A particle on a graph of seven sites and nine bonds with three leads

A particle hops with amplitude −1 along the bonds 1–2, 2–3, 2–4, 3–4, 3–5, 3–6, 4–5, 4–6, 4–7, and along semi-infinite chains: one at site 2, one at site 4 and one at site 6. The graph's sites have energies ε, and the chains' sites 0. Is the bottom of the spectrum, E₀, a bound state below the band edge −2?
  (a) ε = (1, 0, 1, 0, 0, 1, 0)
  (b) ε = (0, 0, 0, 0, 0, 0, 0)
  (c) ε = (0, 0, 2, 0, 0, 1, 0)
  (d) ε = (1, 0, 3, 2, 0, 2, 3)

Bounds are rounded outwards (lower ones down, upper ones up). Percentages come from the rounded numbers as printed.

(a) No hopping is positive, so for any positive ψ, H minus the ratios Hψ/ψ is a sum of squares. The least ratio is therefore a lower bound, even if ψ is not normalizable. Let ψ change by a factor x with each step out along a chain, where the ratio is then −x − 1/x. With x = 3/8 and ψ = (5, 17, 16, 24, 13, 11, 8), Hψ on the graph is
  5 − 17 = −12, −5 − 16 − 24 − 51/8 = −411/8, 16 − 17 − 24 − 13 − 11 = −49, −17 − 16 − 13 − 11 − 8 − 9 = −74, −16 − 24 = −40, 11 − 16 − 24 − 33/8 = −265/8, −24
The least ratio is −37/12 there and −73/24 outside, so E₀ ≥ −37/12 ≥ −3.0834.

For an upper bound, take x = 3/8 and ψ = (1, 4, 4, 6, 3, 3, 2). A chain at site i has the amplitudes ψᵢx, ψᵢx², …, which add ψᵢ²x²/(1 − x²) to the squared norm and −2ψᵢ²x/(1 − x²) to the energy. Over the chains Σψᵢ² = 61, so ⟨H⟩ = [−2(4 + 16 + 24 + 24 + 12 + 12 + 18 + 18 + 12) + 1 + 16 + 9 − 61·(48/55)]/[91 + 61·(9/55)] = −8449/2777 ≤ −3.0424. As that is below −2, the particle binds.

Hence −3.0834 ≤ E₀ ≤ −3.0424, a gap of 3.9% of the trial state's binding energy (3.0424 − 2 = 1.0424). Numerically (uncertified) E₀ ≈ −3.0481, so the lower bound has 86% of the slack.

(b) With x = 1/3 and ψ = (6, 20, 25, 29, 16, 18, 9), Hψ is
  −20, −6 − 25 − 29 − 20/3 = −200/3, −20 − 29 − 16 − 18 = −83, −20 − 25 − 16 − 18 − 9 − 29/3 = −293/3, −25 − 29 = −54, −25 − 29 − 6 = −60, −29
The least ratio is −27/8 there and −10/3 outside, so E₀ ≥ −27/8 = −3.375.

For an upper bound, take x = 1/3 and ψ = (2, 6, 8, 9, 5, 6, 3). Over the chains Σψᵢ² = 153, so ⟨H⟩ = [−2(12 + 48 + 54 + 72 + 40 + 48 + 45 + 54 + 27) − 153·(3/4)]/[255 + 153·(1/8)] = −7318/2193 ≤ −3.3369. As that is below −2, the particle binds.

Hence −3.375 ≤ E₀ ≤ −3.3369, a gap of 2.8% of the trial state's binding energy (3.3369 − 2 = 1.3369). Numerically E₀ ≈ −3.3416, so the lower bound has 88% of the slack.

(c) With x = 2/5 and ψ = (5, 14, 11, 20, 11, 9, 7), Hψ is
  −14, −5 − 11 − 20 − 28/5 = −208/5, 22 − 14 − 20 − 11 − 9 = −32, −14 − 11 − 11 − 9 − 7 − 8 = −60, −11 − 20 = −31, 9 − 11 − 20 − 18/5 = −128/5, −20
The least ratio is −3 there and −29/10 outside, so E₀ ≥ −3.

For an upper bound, take x = 2/5 and ψ = (2, 6, 5, 9, 5, 4, 3). Over the chains Σψᵢ² = 133, so ⟨H⟩ = [−2(12 + 30 + 54 + 45 + 25 + 20 + 45 + 36 + 27) + 50 + 16 − 133·(20/21)]/[196 + 133·(4/21)] = −973/332 ≤ −2.9307. As that is below −2, the particle binds.

Hence −3 ≤ E₀ ≤ −2.9307, a gap of 7.4% of the trial state's binding energy (2.9307 − 2 = 0.9307). Numerically E₀ ≈ −2.9333, so the lower bound has 96% of the slack.

(d) With x = 7/11 and ψ = (6, 19, 10, 14, 11, 7, 3), Hψ is
  6 − 19 = −13, −6 − 10 − 14 − 133/11 = −463/11, 30 − 19 − 14 − 11 − 7 = −21, 28 − 19 − 10 − 11 − 7 − 3 − 98/11 = −340/11, −10 − 14 = −24, 14 − 10 − 14 − 49/11 = −159/11, 9 − 14 = −5
The least ratio is −463/209 there and −170/77 outside, so E₀ ≥ −463/209 ≥ −2.2154.

For an upper bound, take x = 2/3 and ψ = (2, 6, 3, 4, 3, 2, 1). Over the chains Σψᵢ² = 56, so ⟨H⟩ = [−2(12 + 18 + 24 + 12 + 9 + 6 + 12 + 8 + 4) + 4 + 27 + 32 + 8 + 3 − 56·(12/5)]/[79 + 56·(4/5)] = −1352/619 ≤ −2.1841. As that is below −2, the particle binds.

Hence −2.2154 ≤ E₀ ≤ −2.1841, a gap of 17% of the trial state's binding energy (2.1841 − 2 = 0.1841). Numerically E₀ ≈ −2.1898, so the lower bound has 82% of the slack.